Handy–Bessis bounds for the well exp(2x) + 20 exp(−x) + 0.5 exp(−3x)

A particle on the whole line has H = ½p² + V, with V = exp(2x) + 20 exp(−x) + 0.5 exp(−3x) and ħ = m = 1. Bound the lowest level, E₀.

Bounds, including derived ones, are rounded outwards (lower ones down, upper ones up). Widths and widening factors come from the printed numbers.

In z = eˣ the potential is z² + 20z⁻¹ + 0.5z⁻³, and a prime is d/dx = z d/dz. The lowest state has no node, so μₜ = ∫zᵗψ dx are the moments of a positive measure. For a test function h, (H − E)h = R with
  R = −0.5h″ + (z² + 20z⁻¹ + 0.5z⁻³ − E)h.
At E = E₀, ∫Rψ dx = 0. Taking h = zᵗ for any integer t gives
  μₜ₊₂ − [0.5t² + E]μₜ + 20μₜ₋₁ + 0.5μₜ₋₃ = 0
With μ₀ = 1, in terms of E, μ₁, μ₋₁, μ₂ and μ₋₂,
  μ₋₃ = 2E − 40μ₋₁ − 2μ₂
  μ₋₄ = −2μ₁ + μ₋₁ + 2Eμ₋₁ − 40μ₋₂
  μ₃ = −20 + 0.5μ₁ + Eμ₁ − 0.5μ₋₂
  μ₋₅ = −2 − 80E + 1600μ₋₁ + 80μ₂ + 4μ₋₂ + 2Eμ₋₂

Their Hankel matrix must be positive, also when weighted by z. Where that fails, some h has R > 0, which the integral above forbids at E₀. At E = 15,
  h = z³ − 100z + 550 − 600z⁻¹ + 200z⁻²
  h″ = 9z³ − 100z − 600z⁻¹ + 800z⁻²
  R = z⁵ − 119.5z³ + 570z² + 950z − 10049.5 + 20300z⁻¹ − 15450z⁻² + 4275z⁻³ − 300z⁻⁴ + 100z⁻⁵
R is positive for z > 0, with minimum 3.8 at z ≈ 2.17. As h > 0 too, the local energy E + R/h exceeds E, and E₀ > 15 (Barta).
At E = 19,
  h = z⁴ − 300z² + 3080z − 11130 + 15300z⁻¹ − 9000z⁻² + 2000z⁻³
  h″ = 16z⁴ − 1200z² + 3080z + 15300z⁻¹ − 36000z⁻² + 18000z⁻³
  R = z⁶ − 327z⁴ + 3100z³ − 4830z² − 50759.5z + 264070 − 519100z⁻¹ + 496540z⁻² − 232565z⁻³ + 47650z⁻⁴ − 4500z⁻⁵ + 1000z⁻⁶
R is positive for z > 0, with minimum 29 at z ≈ 3.52. Here h changes sign at z ≈ 0.940 and 4.27. Kept only where h < 0, so that hR < 0, the test function is a trial state of energy below E, so E₀ < 19.
The table has the best bounds found as more moments are used, each with an exactly checked h. Diagonalization guides the search for E. The interval's width is relative to the first excitation energy, E₁ − E₀ ≈ 5.54.

moments | matrix size | E₀ | width | seconds
z⁻³ to z³ | 4 | ≥ 13.9 | — | 0.02
z⁻⁴ to z⁴ | 5 | ≥ 14.1 | — | 0.03
z⁻⁵ to z⁵ | 6 | ≥ 15.5 | — | 0.03
z⁻⁶ to z⁶ | 7 | [15.6, 18.2] | 0.47 | 0.04
z⁻⁷ to z⁷ | 8 | [16.31, 18.2] | 0.34 | 0.05
z⁻⁸ to z⁸ | 9 | [16.31, 16.96] | 0.12 | 0.06
z⁻¹⁰ to z¹⁰ | 11 | [16.59, 16.76] | 0.031 | 0.09
z⁻¹² to z¹² | 13 | [16.680, 16.714] | 0.0061 | 0.2
z⁻¹⁴ to z¹⁴ | 15 | [16.6990, 16.7054] | 0.0012 | 0.2
z⁻¹⁶ to z¹⁶ | 17 | [16.7026, 16.70381] | 2.2×10⁻⁴ | 0.3

With moments from z⁻¹⁰ to z¹⁰: leaving out the matrix weighted by z widens the interval to [16.41, 17.20], by a factor of 4.6.

Let E* be the lowest level for V = exp(2x) + 10 exp(−x) + 0.5 exp(−3x). With test functions h,
  R = −0.5h″ + (z² + 10z⁻¹ + 0.5z⁻³ − E)h
  μₜ₊₂ − [0.5t² + E]μₜ + 10μₜ₋₁ + 0.5μₜ₋₃ = 0
  μ₋₃ = 2E − 20μ₋₁ − 2μ₂
  μ₋₄ = −2μ₁ + μ₋₁ + 2Eμ₋₁ − 20μ₋₂
  μ₃ = −10 + 0.5μ₁ + Eμ₁ − 0.5μ₋₂
At E = 10,
  h = z³ + 100z² − 1000z + 3190 − 3000z⁻¹ + 1000z⁻²
  h″ = 9z³ + 400z² − 1000z − 3000z⁻¹ + 4000z⁻²
  R = z⁵ + 100z⁴ − 1014.5z³ + 2000z² + 8500z − 40899.5 + 63450z⁻¹ − 42500z⁻² + 11595z⁻³ − 1500z⁻⁴ + 500z⁻⁵
R is positive for z > 0, with minimum 29 at z ≈ 1.69. Also h > 0, so E* > 10.
At E = 13,
  h = z⁴ − 200z² + 1700z − 5030 + 5400z⁻¹ − 2400z⁻² + 400z⁻³
  h″ = 16z⁴ − 800z² + 1700z + 5400z⁻¹ − 9600z⁻² + 3600z⁻³
  R = z⁶ − 221z⁴ + 1710z³ − 2030z² − 19549.5z + 79990 − 122900z⁻¹ + 90850z⁻² − 33515z⁻³ + 6700z⁻⁴ − 1200z⁻⁵ + 200z⁻⁶
R is positive for z > 0, with minimum 26 at z ≈ 0.953. Here h changes sign at z ≈ 0.773 and 3.69, so E* < 13.
Moments from z⁻¹⁶ to z¹⁶ put E* in [11.1078, 11.10891], and E* − E₀ in [−5.59601, −5.59369].